Seven quantum particles joined as a network of 13 bonds: bounds from springs

Seven distinguishable particles of mass 1, except that numbers 1 and 7 have mass 2, move in the three-dimensional continuum at zero total momentum. They are bonded along 12, 13, 15, 16, 17, 24, 27, 34, 37, 45, 46, 57, 67, and H = Σpᵢ²/2mᵢ + Σ_bonds v(r), with ħ = 1. Bound the ground-state energy E for v = √r and v = r.

Bounds are rounded outwards (lower ones down, upper ones up), and the constants in their formulas in the safe direction. Percentages come from the printed numbers.

If the kinetic energy is at least Σap², with each p conjugate to its bond, then E is at least the sum of the lowest levels e(a) of ap² + v. The naive split divides each particle's 1/2m equally among its bonds. Any springs kr²/2 on the bonds give a split that wastes nothing: if their ground state has ⟨r²⟩ = (3/2)D on a bond, then a = kD²/2 and p = Σₗ⟨rₗ·r⟩pₗ/⟨r²⟩ (optimized Hall–Post). In the tables D, a and e are rounded down in turn, and sums count each bond of a row. For k = 1 the normal modes' z = ω² solve (z − 3)⁵(z − 6) = 0, and are 3, 3, 3, 3, 3, 6, so Σω = ΣD ≈ 11.11.
bonds | naive a | D | a
12, 13, 15, 16, 27, 37, 57, 67 | 1/20 + 1/6 = 13/60 | 0.82374 | 0.33927
17 | 1/20 + 1/20 = 1/10 | 0.57735 | 0.16666
24, 34, 45, 46 | 1/6 + 1/8 = 7/24 | 0.98559 | 0.48569

For v = √r, scaling gives e(a) ≥ 1.83339 a^(1/5). The best springs obey k ∝ 1/D^(3/4), solved by iteration (0.05 s) and rounded.
bond | naive e | e at k = 1 | tuned k | D | a | e
12 (×8) | 1.350 | 1.47694 | 0.73 | 0.9694 | 0.3430 | 1.48017
17 | 1.156 | 1.28121 | 1 | 0.6375 | 0.2032 | 1.33302
24 (×4) | 1.432 | 1.58681 | 0.61 | 1.2279 | 0.4598 | 1.56952
Summing over bonds gives E ≥ 17.684 (naive), 19.44397 (k = 1) and 19.45246 (tuned k). Parabolas α + 0.349 kr²/2 that touch v lie above it, so envelope theory gives Σα + (3/2)Σω ≤ 12.346 + 13.943 × √0.349, and E ≤ 20.583. A Gaussian with variances sD has ⟨H⟩ ≤ 3.4858/s + 16.085 s^(1/4), so E ≤ 19.540 at s = 0.892. Write it as exp(−ρ²/4s). Any function of this hyperradius ρ sees at most −0.77463∇² + 7.8917 √ρ in 18 dimensions, the operator that reproduces those terms, so E ≤ 19.522.
Thus 19.45246 ≤ E ≤ 19.522. Relative to the best upper bound, the three splits fall short by 9.4%, 0.40% and 0.36%, and the envelope misses by 5.4%. Tuning the springs closes 11% of the gap left at k = 1.

For v = r, scaling gives e(a) ≥ 2.3381 a^(1/3). The best springs obey k ∝ 1/√D, solved by iteration (0.05 s) and rounded.
bond | naive e | e at k = 1 | tuned k | D | a | e
12 (×8) | 1.404 | 1.63071 | 0.82 | 0.91231 | 0.34124 | 1.63386
17 | 1.085 | 1.28668 | 1 | 0.61545 | 0.18938 | 1.34268
24 (×4) | 1.550 | 1.83787 | 0.74 | 1.12810 | 0.47086 | 1.81897
Summing over bonds gives E ≥ 18.517 (naive), 21.68384 (k = 1) and 21.68944 (tuned k). Parabolas α + 1.06 kr²/2 that touch v lie above it, so envelope theory gives Σα + (3/2)Σω ≤ 7.624 + 14.910 × √1.06, and E ≤ 22.975. A Gaussian with variances sD has ⟨H⟩ ≤ 3.7273/s + 20.226 √s, so E ≤ 21.753 at s = 0.514. Functions of its hyperradius see at most −0.82829∇² + 4.8340 ρ in 18 dimensions, so E ≤ 21.739.
Thus 21.68944 ≤ E ≤ 21.739. Relative to the best upper bound, the three splits fall short by 15%, 0.25% and 0.23%, and the envelope misses by 5.7%. Tuning the springs closes 10% of the gap left at k = 1.